Casimir inequalities for a spin-½ Heisenberg strip with four sites, one square and two pentagons per cell

Each cell n ∈ ℤ has spins aₙ, bₙ, cₙ and dₙ of length ½ (ħ = 1), and

H = Σₙ [aₙ·bₙ + aₙ·cₙ + aₙ·dₙ + cₙ·bₙ₊₁ + dₙ·bₙ₊₁ + bₙ·aₙ₊₁].

Bound the ground-state energy per cell, e, in exact rationals by adding angular momenta.

Bounds and percentage ranges are rounded outwards (lower ends down, upper ends up), but a fraction's decimal after ≈ is rounded to the nearest. The gap and percentages come from the printed bounds.

Averaged over n, let x = ⟨aₙ·bₙ⟩, y = ⟨aₙ·cₙ + aₙ·dₙ + cₙ·bₙ₊₁ + dₙ·bₙ₊₁⟩/4 and z = ⟨bₙ·aₙ₊₁⟩, so that e = x + 4y + z. A block here is two groups of spins, with one coupling inside each and one between them. The pairs in a group of total length A add up to [A(A + 1) − Σs(s + 1)]/2, and groups of lengths A ≥ B have a scalar product in [−B(A + 1), AB]. A block's lowest level, averaged over its images under the lattice's symmetries, is a linear inequality on the means, and a linear program combines these.

Single bonds give x ≥ −3/4, y ≥ −3/4 and z ≥ −3/4, so e ≥ −3/4 − 3 − 3/4 = −9/2 = −4.5.

Blocks of three spins:
- b₁·(a₁ + a₂) ≥ −½×(1 + 1), so x + z ≥ −1 (the last optimum had −3/2).
- a₁·(c₁ + d₁) ≥ −½×(1 + 1), so y ≥ −1/2 (was −3/4).
Then e = (x + z) + 4y ≥ −1 − 2 = −3. An optimal point is x = −1/2, y = −1/2, z = −1/2.

Blocks of four spins:
- a₁·(b₁ + c₁ + d₁) ≥ −½×(3/2 + 1), so x + 2y ≥ −5/4 (was −3/2).
- a₂·(b₁ + c₂ + d₂) ≥ −½×(3/2 + 1), so 2y + z ≥ −5/4 (was −3/2).
Then e = (x + 2y) + (2y + z) ≥ −5/4 − 5/4 = −5/2 = −2.5. An optimal point is x = −1/4, y = −1/2, z = −1/4. Such blocks of five or six gain nothing in x, y and z alone.

Bring in the uncoupled p = ⟨bₙ·cₙ + bₙ·dₙ + cₙ·aₙ₊₁ + dₙ·aₙ₊₁⟩/4 and q = ⟨cₙ·dₙ⟩, which must cancel in the end:
- With b₁ + c₁ + d₁ of length ½ or 3/2, 3 a₁·(b₁ + c₁ + d₁) + b₁·c₁ + b₁·d₁ + c₁·d₁ is at least −9/4 − 3/4 = −3 or −15/4 + 3/4 = −3, so 3x + 6y + 2p + q ≥ −3.
- With b₁ + a₂ of length 0 or 1, −2 c₁·(b₁ + a₂) + b₁·a₂ is at least 0 − 3/4 = −3/4 or −1 + 1/4 = −3/4, so z − 4p ≥ −3/4.
- c₁·d₁ ≤ ½×½, so q ≤ 1/4.
Then e = (1/3)(3x + 6y + 2p + q) + (1/3)y + (5/6)(2y + z) + (1/6)(z − 4p) − (1/3)q ≥ −1 − 1/6 − 25/24 − 1/8 − 1/12 = −29/12 ≈ −2.4167. An optimal point is x = −1/6, y = −1/2, z = −1/4, p = 1/8, q = 1/4.

Bring in the uncoupled r = ⟨aₙ·aₙ₊₁ + bₙ·bₙ₊₁⟩/2 and t = ⟨bₙ·cₙ₊₁ + bₙ·dₙ₊₁ + cₙ·aₙ₊₂ + dₙ·aₙ₊₂⟩/4, which must cancel in the end:
- With a₁ + c₁ + d₁ and b₁ + a₂ of lengths (½, 0), (½, 1), (3/2, 0) or (3/2, 1), −6 (b₁ + a₂)·(a₁ + c₁ + d₁) + 4 (a₁·c₁ + a₁·d₁ + c₁·d₁) + 3 b₁·a₂ is at least 0 − 3 − 9/4 = −21/4, −3 − 3 + 3/4 = −21/4, 0 + 3 − 9/4 = 3/4 or −9 + 3 + 3/4 = −21/4, so −6x + 8y + 3z − 24p + 4q − 6r ≥ −21/4.
- With b₁ + b₂ + c₂ + d₂ of length 0, 1 or 2, 4 a₂·(b₁ + b₂ + c₂ + d₂) + b₁·b₂ + b₁·c₂ + b₁·d₂ + b₂·c₂ + b₂·d₂ + c₂·d₂ is at least 0 − 3/2 = −3/2, −4 − 1/2 = −9/2 or −6 + 3/2 = −9/2, so 4x + 8y + 4z + 2p + q + r + 2t ≥ −9/2.
- With a₂ + c₂ + d₂ of length ½ or 3/2, −3 b₁·(a₂ + c₂ + d₂) + a₂·c₂ + a₂·d₂ + c₂·d₂ is at least −3/4 − 3/4 = −3/2 or −9/4 + 3/4 = −3/2, so 2y − 3z + q − 6t ≥ −3/2.
- With a₁ + c₁ of length 0 or 1, −2 a₂·(a₁ + c₁) + a₁·c₁ is at least 0 − 3/4 = −3/4 or −1 + 1/4 = −3/4, so y − 2p − 2r ≥ −3/4.
- b₁·c₂ ≤ ½×½, so t ≤ 1/4.
Then e = (1/66)(−6x + 8y + 3z − 24p + 4q − 6r) + (3/11)(4x + 8y + 4z + 2p + q + r + 2t) + (50/33)y + (1/22)(2y − 3z + q − 6t) + (1/11)(y − 2p − 2r) − (25/66)q − (3/11)t ≥ −7/88 − 27/22 − 25/33 − 3/44 − 3/44 − 25/264 − 3/44 = −26/11 ≈ −2.3636. An optimal point is x = −5/44, y = −1/2, z = −1/4, p = 7/88, q = 1/4, r = 1/22, t = 1/4.

All two-group blocks of up to six among seven consecutive spins (ordered a₁, b₁, c₁, d₁, a₂, …), with 11 unknowns, give e ≥ −7/3 ≈ −2.3333 from 6 inequalities, a separate certificate that is not printed. The uncoupled p, q, r and t were picked with hindsight, by trying subsets of the means in this program's certificate.

From above, take products of blocks in which two groups at full length are coupled to their least total spin. The projection theorem gives the moments, and a bond between blocks has their product. Periods of 1 and 2 cells were searched.
- Single spins, repeated every two cells: point a₁, b₂, c₂, d₂ up and b₁, c₁, d₁, a₂ down. Then x = −1/4, y = −1/4 and z = 1/4, so e ≤ −1.
- Pairs, repeated every cell: couple a₁ with c₁ to a singlet, so that ⟨a₁·c₁⟩ = −3/4; likewise d₁ with b₂. Then x = 0, y = (−2×3/4 + 2×0)/4 = −3/8 and z = 0, so e ≤ −3/2 = −1.5.
- Up to five spins, repeated every cell: couple a₁ + b₂ (spin 1) with c₁ + d₁ (spin 1) to a singlet, so that, for example, ⟨a₁·c₁⟩ = −1/2. Then x = 0, y = −1/2 and z = 0, so e ≤ −2.

Numerically, locally translation-invariant density matrices on 11 spins certify e ≥ −2.185 (1 s for the best cluster tried), and a matrix-product state of bond dimension 32 certifies e ≤ −2.148 (1 s). The gap between the rational bounds −7/3 (from all two-group blocks) and −2 is 0.333, about 16% of |e| ≈ 2.148. By the numerical bounds, the rational lower bound's own error is 44 to 56% of that gap.

The matrix-product state has x = −0.131, y = −0.464, z = −0.162, p = 0.066, q = 0.250, r = −0.021 and t = 0.099 (uncertified). Its excess over −26/11 is the sum of each inequality's slack times its multiplier:

inequality | slack | multiplier | product
−6x + 8y + 3z − 24p + 4q − 6r ≥ −21/4 | 1.380 | 1/66 | 0.021
4x + 8y + 4z + 2p + q + r + 2t ≥ −9/2 | 0.175 | 3/11 | 0.048
y ≥ −1/2 | 0.036 | 50/33 | 0.055
2y − 3z + q − 6t ≥ −3/2 | 0.714 | 1/22 | 0.032
y − 2p − 2r ≥ −3/4 | 0.196 | 1/11 | 0.018
q ≤ 1/4 | 0.000 | 25/66 | 0.000
t ≤ 1/4 | 0.151 | 3/11 | 0.041

These products, from the rounded means, add up to 0.215.

With coupling J on the z bonds, e = x + 4y + Jz. Keep to coupled pairs. Other blocks then matter too:
- a₂·(b₁ + b₂ + c₂ + d₂) ≥ −½×(2 + 1), so x + 2y + z ≥ −3/2.

J | optimal x, y, z | e ≥
0 to 2 | −1/4, −1/2, −1/4 | −9/4 − (1/4)J
2 to 4 | −1/4, −1/4, −3/4 | −5/4 − (3/4)J